Which occupied and virtual blocks of T1 and T2 matter: 8 electrons in 7 orbitals of oxamide with the three bonds at N5 each 24° out of plane

Oxamide (C₂H₄N₂O₂, SMILES NC(=O)C(N)=O, with its heavy atoms numbered from the left), with the three bonds at N5 each 24° out of plane. Bond lengths in Å: N1–C2 1.34; C2–O3 1.22; C2–C4 1.54; C4–O6 1.21. We keep 8 electrons in 7 localized RHF/6-31G orbitals, and freeze the other 38. Filled in the mean field: 1 = σ(C2–C4), 2 = π(C4–O6), 3 = π(C2–O3), 4 = p(N1). Empty: 5 = π*(C4–O6), 6 = π*(N1–C2–O3), 7 = σ*(C2–C4).

H = Σ h_pq E_pq + ½ Σ (pq|rs)(E_pq E_rs − δ_qr E_ps), where E_pq = a_p†a_q + b_p†b_q, and a and b annihilate up and down electrons. Our bounds are for this finite model, defined by these rounded integrals, with h_pq = h_qp, (pq|rs) = (qp|rs) = (rs|pq) and all others zero. Repulsion integrals under 10 were replaced by their mean field. All energies are in millihartree.
h11 = −3526, h22 = −2596, h33 = −2709, h44 = −2618, h55 = −2330, h66 = −2573, h77 = −2566, h12 = 1, h13 = 1, h17 = −92, h23 = −55, h24 = −12, h25 = −140, h26 = 35, h34 = −158, h35 = −2, h36 = 209, h45 = −11, h46 = 133, h56 = 63, h57 = −1, h67 = −1
(11|11) = 709, (11|22) = 346, (11|33) = 342, (11|44) = 301, (11|55) = 436, (11|66) = 434, (11|77) = 636, (22|22) = 591, (22|33) = 183, (22|44) = 201, (22|55) = 498, (22|66) = 218, (22|77) = 355, (33|33) = 599, (33|44) = 270, (33|55) = 216, (33|66) = 487, (33|77) = 352, (44|44) = 587, (44|55) = 208, (44|66) = 380, (44|77) = 300, (55|55) = 537, (55|66) = 251, (55|77) = 438, (66|66) = 530, (66|77) = 437, (77|77) = 620
(12|12) = 12, (13|13) = 11, (15|15) = 28, (16|16) = 28, (17|17) = 154, (25|25) = 143, (34|34) = 13, (36|36) = 136, (46|46) = 73, (57|57) = 24, (67|67) = 24
(11|23) = 15, (11|25) = 89, (11|34) = 34, (11|36) = −86, (11|46) = −57, (11|56) = 14, (22|17) = −68, (22|24) = −10, (22|25) = −102, (22|26) = 27, (22|34) = 11, (22|35) = 20, (22|36) = −29, (22|45) = 15, (22|46) = −10, (33|17) = 67, (33|25) = 30, (33|26) = −19, (33|34) = −15, (33|35) = −27, (33|36) = 106, (33|46) = −74, (44|17) = 47, (44|25) = 11, (44|26) = −12, (44|36) = −57, (44|45) = −19, (44|46) = 100, (55|17) = −101, (55|25) = 20, (55|26) = 20, (55|34) = 13, (55|35) = 21, (55|36) = −32, (55|45) = 13, (55|46) = −19, (55|56) = 11, (66|17) = 101, (66|25) = 33, (66|26) = −21, (66|34) = 17, (66|35) = −20, (66|36) = −24, (66|45) = −10, (66|46) = −52, (66|56) = 11, (77|23) = 12, (77|25) = 78, (77|34) = 31, (77|36) = −75, (77|46) = −56, (77|56) = 19
(12|15) = 18, (12|57) = −15, (13|16) = −17, (13|67) = −14, (14|16) = −10, (15|27) = −13, (15|57) = −25, (16|37) = −13, (16|67) = 25, (17|25) = −32, (17|26) = −13, (17|34) = 11, (17|35) = −13, (17|36) = −30, (17|46) = −21, (23|25) = 10, (25|56) = 12, (27|57) = 12, (34|36) = −37, (34|46) = −12, (36|56) = −11, (37|67) = −12

We want the energy E of the lowest singlet to within 0.5, using only some blocks of the three-index conditions. A block takes each factor from one class of the mean field's orbitals: occupied (o), {1,2,3,4}; virtual (v), {5,6,7}. The variational 2-RDM (two-electron reduced density matrix) lower bound, or bootstrap, is a semidefinite program. Its unknowns are the one- and two-body moments (expectation values), and it minimizes ⟨H⟩ under conditions that the true state meets. The moments that it finds, the minimizer, need not be those of any state. They can be taken real, and averaged over spin rotations. We start with the sum rules ⟨N⟩ = 8, ⟨E_pq N⟩ = 8⟨E_pq⟩ and ⟨S²⟩ = 0, and with ⟨O†O⟩ ≥ 0 for every O that removes two electrons (the P condition), adds two (Q) or moves one (G). At each step we try further conditions, shortlist them, and from that list keep the cheapest that meets the target, or else the cheapest that gains at least two thirds as much as the best. A new block can be a matrix of its own, or share one with other blocks, which adds the entries between them. If it joins the last matrix that we kept, we count only the rise in cost.

For orbital 1, say, α1 = a1†a1, β1 = b1†b1, α1′ = 1 − α1, n1 = E11, m1 = 2 − n1, and z1 and d1 project on zero and double occupation. A configuration lists the number of electrons in each orbital. The upper bound comes from a trial state, here the lowest singlet eigenvector, at −13975.98. Its main configurations, with their weights rounded down, are 2222000 93.8%, 2022200 2.2%, 2202020 1.9%, 0222002 0.55%, 2220020 0.32%, 2122100 0.22%. Numbers are computed in floating point unless they are called proved. Proved bounds are rounded outwards. Unproved energies and gains can be off by 1 in their last digit, as we round them so that they add up. Working uses the printed numbers, an expectation value given without working uses the unrounded moments, and a 0 may be a small number rounded.

Step 1. P, Q and G give −13981.80, which leaves a gap of 5.82. We show a few of the moments, rounded, in units of 10⁻⁴. We mostly pick ones that differ a lot from the trial state's, or that a test below depends on.
moment | meaning | trial state | minimizer
z1 | σ(C2–C4) empty | 63 | 90
m1n6 | holes in σ(C2–C4) times electrons in π*(N1–C2–O3) | 35 | 160
m1n7 | holes in σ(C2–C4) times electrons in σ*(C2–C4) | 270 | 371
m3n5 | holes in π(C2–O3) times electrons in π*(C4–O6) | 35 | 228
n5n6 | electrons in π*(C4–O6) times electrons in π*(N1–C2–O3) | 36 | 271
E71² | a pair from σ(C2–C4) to σ*(C2–C4) | −1528 | −1683
E31E76 | electrons from σ(C2–C4) to π(C2–O3) and from π*(N1–C2–O3) to σ*(C2–C4) | 140 | 244
Against the trial state, the minimizer changes the terms of H that move no electrons by +8.5. Among the others, it saves most on moving a pair from σ(C2–C4) to σ*(C2–C4) (−2.4), then a pair from π(C2–O3) to π*(N1–C2–O3) (−1.4), then two electrons from σ(C2–C4) and π(C4–O6) to π*(C4–O6) and σ*(C2–C4) (−1.3).
With K = n5 + n6 + n7 electrons excited, ⟨K(K − 1)⟩/⟨K⟩ would be 1 for double excitations alone. It is 1.03 in the trial state and 1.64 in the minimizer, whose excitations come in larger bunches.

To find the numbered tests, we scan thousands of simple three-index inequalities at the minimizer, and pick a few that it breaks, favouring short ones with a large estimated gain.

Erdahl's T2 condition is ⟨O†O + OO†⟩ ≥ 0 for any sum O of products of a creator followed by two annihilators. The three-body terms cancel.
(1) This tests the amplitude for moving two electrons from σ(C2–C4) and π*(C4–O6) to π(C4–O6) and σ*(C2–C4) with the T2 operators u = b1†a1a7, v = b2†a1a5 and w = b3†a1a6, writing (u,v) for ⟨u†v + vu†⟩.
(u,u) = ⟨α1β1′α7 + α1′β1α7′⟩ = ⟨α1′ − α1′β1′ − α1′α7 + β1′α7⟩ = 99 − 90 − 98 + 88 = −1, which is already impossible
(v,v) = ⟨α1β2′α5 + α1′β2α5′⟩ = ⟨α1′ − α1′β2′ − α1′α5 + β2′α5⟩ = 99 − 33 − 35 + 260 = 291
(w,w) = ⟨α1β3′α6 + α1′β3α6′⟩ = ⟨α1′ − α1′β3′ − α1′α6 + β3′α6⟩ = 99 − 38 − 38 + 231 = 254
(u,v) = ⟨−a7†b2†b1a5⟩ = −67
(u,w) = ⟨−a7†b3†b1a6⟩ = −66
(v,w) = ⟨−a6†b2†b3a5⟩ = 15
For O = 6u + v + w, (O,O) = 36(−1) + 291 + 254 + 12(−67) + 12(−66) + 2(15) = −1057, which is impossible. The trial state gives 113.

T1 is like T2, but for products of three annihilators.
(2) This tests the amplitude for moving two electrons from σ(C2–C4) and π*(N1–C2–O3) to π(C2–O3) and σ*(C2–C4) with the T1 operators u = a1b6a7, v = a1a6b7 and w = a3a7b7.
(u,u) = ⟨α1β6α7 + α1′β6′α7′⟩ = ⟨α1′ − α1′β6 − α1′α7 + β6α7⟩ = 99 − 42 − 98 + 29 = −12, which is already impossible
(v,v) = ⟨α1α6β7 + α1′α6′β7′⟩ = ⟨α1′ − α1′α6 − α1′β7 + α6β7⟩ = 99 − 38 − 88 + 29 = 2
(w,w) = ⟨α3α7β7 + α3′α7′β7′⟩ = ⟨α3′ − α3′α7 − α3′β7 + α7β7⟩ = 249 − 24 − 27 + 86 = 284
(u,v) = ⟨−a6†b7†b6a7⟩ = −5
(u,w) = ⟨−a3†b7†b6a1⟩ = −66
(v,w) = ⟨a3†a7†a6a1⟩ = 56
For O = 4u − v + w, (O,O) = 16(−12) + 2 + 284 − 8(−5) + 8(−66) − 2(56) = −506, which is impossible. The trial state gives 132.

A condition's cost is its number of Lagrange multipliers: one for an equation or inequality, and r(r + 1)/2 for each spin block with r rows, which makes 3724 for P, Q and G. Its least eigenvalue is that of its matrix at the current minimizer, in the moments' units, with a row for each distinct product of operators. Its gain is the rise in the bound when we add it and solve again.
condition | cost | least eigenvalue | gain
T1 on ooo | 220 | 9467 | 0.00
T1 on oov | 1347 | −28 | 1.33
T1 on ovv | 744 | −37 | 1.36
T1 on vvv | 37 | 9427 | 0.00
T2 on o†oo | 2380 | −5.9 | 0.02
T2 on o†ov | 5832 | −38 | 2.28
T2 on o†vv | 744 | 9417 | 0.00
T2 on v†oo | 1347 | 9440 | 0.00
T2 on v†ov | 3294 | −29 | 1.33
T2 on v†vv | 423 | −1.5 | 0.01
We keep T2 on o†ov, and the gap falls to 3.54.

Step 2.
moment | meaning | trial state | minimizer
d7 | σ*(C2–C4) doubly occupied | 59 | 87
m1n7 | holes in σ(C2–C4) times electrons in σ*(C2–C4) | 270 | 344
m3n5 | holes in π(C2–O3) times electrons in π*(C4–O6) | 35 | 274
n5n6 | electrons in π*(C4–O6) times electrons in π*(N1–C2–O3) | 36 | 293
E51E72 | electrons from σ(C2–C4) to π*(C4–O6) and from π(C4–O6) to σ*(C2–C4) | 214 | 422
⟨K(K − 1)⟩/⟨K⟩ is 1.70, against 1.03 in the trial state.

(3) This tests the amplitude for moving two electrons from σ(C2–C4) and π*(C4–O6) to π(C4–O6) and σ*(C2–C4) with the T2 operators u = b7†a1a7, v = b5†a2a7 and w = b6†a3a7.
(u,u) = ⟨α1α7β7′ + α1′α7′β7⟩ = ⟨α7 − α1′α7 + α1′β7 − α7β7⟩ = 90 − 89 + 83 − 87 = −3, which is already impossible
(v,v) = ⟨α2β5′α7 + α2′β5α7′⟩ = ⟨α7 + α2′β5 − α2′α7 − β5α7⟩ = 90 + 257 − 27 − 30 = 290
(w,w) = ⟨α3β6′α7 + α3′β6α7′⟩ = ⟨α7 + α3′β6 − α3′α7 − β6α7⟩ = 90 + 226 − 28 − 29 = 259
(u,v) = ⟨−a2†b7†b5a1⟩ = −53
(u,w) = ⟨−a3†b7†b6a1⟩ = −50
(v,w) = ⟨−a2†b6†b5a3⟩ = 25
For O = 6u + v + w, (O,O) = 36(−3) + 290 + 259 + 12(−53) + 12(−50) + 2(25) = −745, which is impossible. The trial state gives 110.

(4) This tests the amplitude for moving a pair from π(C2–O3) to π*(N1–C2–O3) with the T1 operators u = a1b1a7, v = a3b3a7 and w = a6b6a7.
(u,u) = ⟨α1β1α7 + α1′β1′α7′⟩ = ⟨α7 + α1′β1′ − α1′α7 − β1′α7⟩ = 90 + 73 − 89 − 83 = −9, which is already impossible
(v,v) = ⟨α3β3α7 + α3′β3′α7′⟩ = ⟨α7 + α3′β3′ − α3′α7 − β3′α7⟩ = 90 + 220 − 28 − 30 = 252
(w,w) = ⟨α6β6α7 + α6′β6′α7′⟩ = ⟨1 − α6 − β6 − α7 + α6β6 + α6α7 + β6α7⟩ = 10000 − 288 − 288 − 90 + 259 + 29 + 29 = 9651
(u,v) = ⟨a3†b3†b1a1⟩ = 20
(u,w) = ⟨a6†b6†b1a1⟩ = −233
(v,w) = ⟨a6†b6†b3a3⟩ = −1430
For O = 18u + 4v + w, (O,O) = 324(−9) + 16(252) + 9651 + 144(20) + 36(−233) + 8(−1430) = −6181, which is impossible. The trial state gives 1920.

From here on we list a block on its own only if its least eigenvalue is negative, and among the six lowest for single blocks. We try only a few shared matrices: up to five that add a block to the last matrix that we kept and, from step 3, up to two that pair new blocks of the other type, T1 or T2. Where there are more to choose from, we compare their least eigenvalues, and favour low ones. We solve with 14 conditions, and list 9.
condition | cost | least eigenvalue | gain
T1 on oov | 1347 | −12 | 0.55
T1 on ovv | 744 | −27 | 0.39
T2 on v†ov | 3294 | −27 | 0.55
T2 on v†vv | 423 | −2.2 | 0.00
T2 on o†ov and o†oo in one matrix | 9676 | −11 | 0.23
T2 on o†ov and o†vv in one matrix | 4776 | −5.8 | 0.12
T2 on o†ov and v†oo in one matrix | 6819 | −23 | 0.71
T2 on o†ov and v†ov in one matrix | 11934 | −31 | 1.07
T2 on o†ov and v†vv in one matrix | 3447 | −32 | 0.89
We keep T2 on o†ov and v†vv in one matrix, and the gap falls to 2.65.

Step 3. The unit is now 10⁻⁵.
moment | meaning | trial state | minimizer
m1n7 | holes in σ(C2–C4) times electrons in σ*(C2–C4) | 2697 | 3181
m3n5 | holes in π(C2–O3) times electrons in π*(C4–O6) | 352 | 3049
n5n6 | electrons in π*(C4–O6) times electrons in π*(N1–C2–O3) | 355 | 3296
n5n7 | electrons in π*(C4–O6) times electrons in σ*(C2–C4) | 230 | 1564
E61² | a pair from σ(C2–C4) to π*(N1–C2–O3) | −2666 | −5624
⟨K(K − 1)⟩/⟨K⟩ is 1.85, against 1.03 in the trial state.

(5) This tests the amplitude for moving a pair from σ(C2–C4) to π(C4–O6) with the T1 operators u = a1b1a7, v = a2b2a7 and w = a3b3a7.
(u,u) = ⟨α1β1α7 + α1′β1′α7′⟩ = ⟨α7 + α1′β1′ − α1′α7 − β1′α7⟩ = 845 + 778 − 840 − 751 = 32
(v,v) = ⟨α2β2α7 + α2′β2′α7′⟩ = ⟨α7 + α2′β2′ − α2′α7 − β2′α7⟩ = 845 + 2446 − 309 − 325 = 2657
(w,w) = ⟨α3β3α7 + α3′β3′α7′⟩ = ⟨α7 + α3′β3′ − α3′α7 − β3′α7⟩ = 845 + 2133 − 302 − 311 = 2365
(u,v) = ⟨a2†b2†b1a1⟩ = 344
(u,w) = ⟨a3†b3†b1a1⟩ = 316
(v,w) = ⟨a3†b3†b2a2⟩ = −26
For O = 9u − v − w, (O,O) = 81(32) + 2657 + 2365 − 18(344) − 18(316) + 2(−26) = −4318, which is impossible. The trial state gives 2080.

(6) This tests the amplitude for moving a pair from σ(C2–C4) to π*(C4–O6) with the T2 operators u = b5†a1a7, v = b7†a1a5 and w = b1†a5a7.
(u,u) = ⟨α1β5′α7 + α1′β5α7′⟩ = ⟨α7 + α1′β5 − α1′α7 − β5α7⟩ = 32
(v,v) = ⟨α1α5β7′ + α1′α5′β7⟩ = ⟨α5 − α1′α5 + α1′β7 − α5β7⟩ = 2712
(w,w) = ⟨β1′α5α7 + β1α5′α7′⟩ = ⟨1 − β1′ − α5 − α7 + β1′α5 + β1′α7 + α5α7⟩ = 96918
(u,v) = ⟨−a7†b7†b5a5⟩ = −64
(u,w) = ⟨−a5†b5†b1a1⟩ = 2820
(v,w) = ⟨a7†b7†b1a1⟩ = −7772
For O = 20u − 2v − w, (O,O) = 400(32) + 4(2712) + 96918 − 80(−64) − 40(2820) + 4(−7772) = −18202, which is impossible. The trial state gives 47857.

We solve with 14 conditions, and list 8.
condition | cost | least eigenvalue | gain
T1 on oov | 1347 | −69 | 0.15
T2 on v†ov | 3294 | −0.90 | 0.00
T2 on o†ov, v†vv and o†oo in one matrix | 11620 | −151 | 0.26
T2 on o†ov, v†vv and o†vv in one matrix | 5856 | −33 | 0.15
T2 on o†ov, v†vv and v†oo in one matrix | 8277 | −562 | 1.31
T2 on o†ov, v†vv and v†ov in one matrix | 14202 | −159 | 0.61
T1 on ooo and ovv in one matrix | 1732 | −247 | 0.63
T1 on oov and vvv in one matrix | 1786 | −184 | 0.59
The last addition has cut the gain of T2 on v†ov from 0.55 to 0.00. We keep T2 on o†ov, v†vv and v†oo in one matrix, and the gap falls to 1.34.

Step 4. The unit is now 10⁻⁴.
moment | meaning | trial state | minimizer
m2n6 | holes in π(C4–O6) times electrons in π*(N1–C2–O3) | 40 | 136
m3n5 | holes in π(C2–O3) times electrons in π*(C4–O6) | 35 | 129
n5n6 | electrons in π*(C4–O6) times electrons in π*(N1–C2–O3) | 36 | 145
E71 | an electron from σ(C2–C4) to σ*(C2–C4) | −3 | −4
E71E52 | electrons from σ(C2–C4) to σ*(C2–C4) and from π(C4–O6) to π*(C4–O6) | 475 | 547
Against the trial state, the minimizer changes the terms of H that move no electrons by +3.71. Among the others, it saves most on moving two electrons from σ(C2–C4) and π(C4–O6) to π*(C4–O6) and σ*(C2–C4) (−0.48), then an electron from σ(C2–C4) to σ*(C2–C4) (−0.42), then a pair from π(C2–O3) to π*(N1–C2–O3) (−0.41).
⟨K(K − 1)⟩/⟨K⟩ is 1.25, against 1.03 in the trial state.

We solve with 12 conditions, and list 5.
condition | cost | least eigenvalue | gain
T2 on o†ov, v†vv, v†oo and o†oo in one matrix | 15124 | −10 | 0.42
T2 on o†ov, v†vv, v†oo and o†vv in one matrix | 7800 | −11 | 0.18
T2 on o†ov, v†vv, v†oo and v†ov in one matrix | 18306 | −18 | 0.71
T1 on oov and ovv in one matrix | 4035 | −10 | 0.20
T1 on oov and vvv in one matrix | 1786 | −1.2 | 0.04
We keep T2 on o†ov, v†vv, v†oo and v†ov in one matrix, and the gap falls to 0.63.

Step 5.
moment | meaning | trial state | minimizer
m2n6 | holes in π(C4–O6) times electrons in π*(N1–C2–O3) | 40 | 60
m3n5 | holes in π(C2–O3) times electrons in π*(C4–O6) | 35 | 59
n5n6 | electrons in π*(C4–O6) times electrons in π*(N1–C2–O3) | 36 | 63
E63² | a pair from π(C2–O3) to π*(N1–C2–O3) | −2802 | −2818
E71E52 | electrons from σ(C2–C4) to σ*(C2–C4) and from π(C4–O6) to π*(C4–O6) | 475 | 510

We solve with 10 conditions, and list 4.
condition | cost | least eigenvalue | gain
T2 on o†ov, v†vv, v†oo, v†ov and o†oo in one matrix | 20596 | −3.4 | 0.41
T2 on o†ov, v†vv, v†oo, v†ov and o†vv in one matrix | 10824 | −2.2 | 0.18
T1 on oov and ovv in one matrix | 4035 | −0.85 | 0.00
T1 on oov and vvv in one matrix | 1786 | −0.55 | 0.01
We keep T2 on o†ov, v†vv, v†oo, v†ov and o†vv in one matrix, and the gap falls to 0.45.

T2′ extends T2 by letting each of its two squares add its own single annihilators, on any of the same orbitals, to O.
These five additions cost 46686, and meet the target. For comparison, P, Q and G would leave 1.42 with all of T1 at a cost of 6958, or 0.08 with all of T2′ at a cost of 74781.

For the conditions that we kept, the Lagrange multipliers write H as a constant plus terms with nonnegative expectation values (a sum-of-squares certificate, too long to print). Rounding them and the trial state, checking in exact arithmetic and rounding the result outwards proves −13976.43 ≤ E ≤ −13975.98.
Evaluating the certificate in the trial state shows where the remaining gap is, rounded so as to add up: 0.01 in P, 0.03 in Q, 0.13 in G and 0.28 in T2 on o†ov, v†vv, v†oo, v†ov and o†vv in one matrix.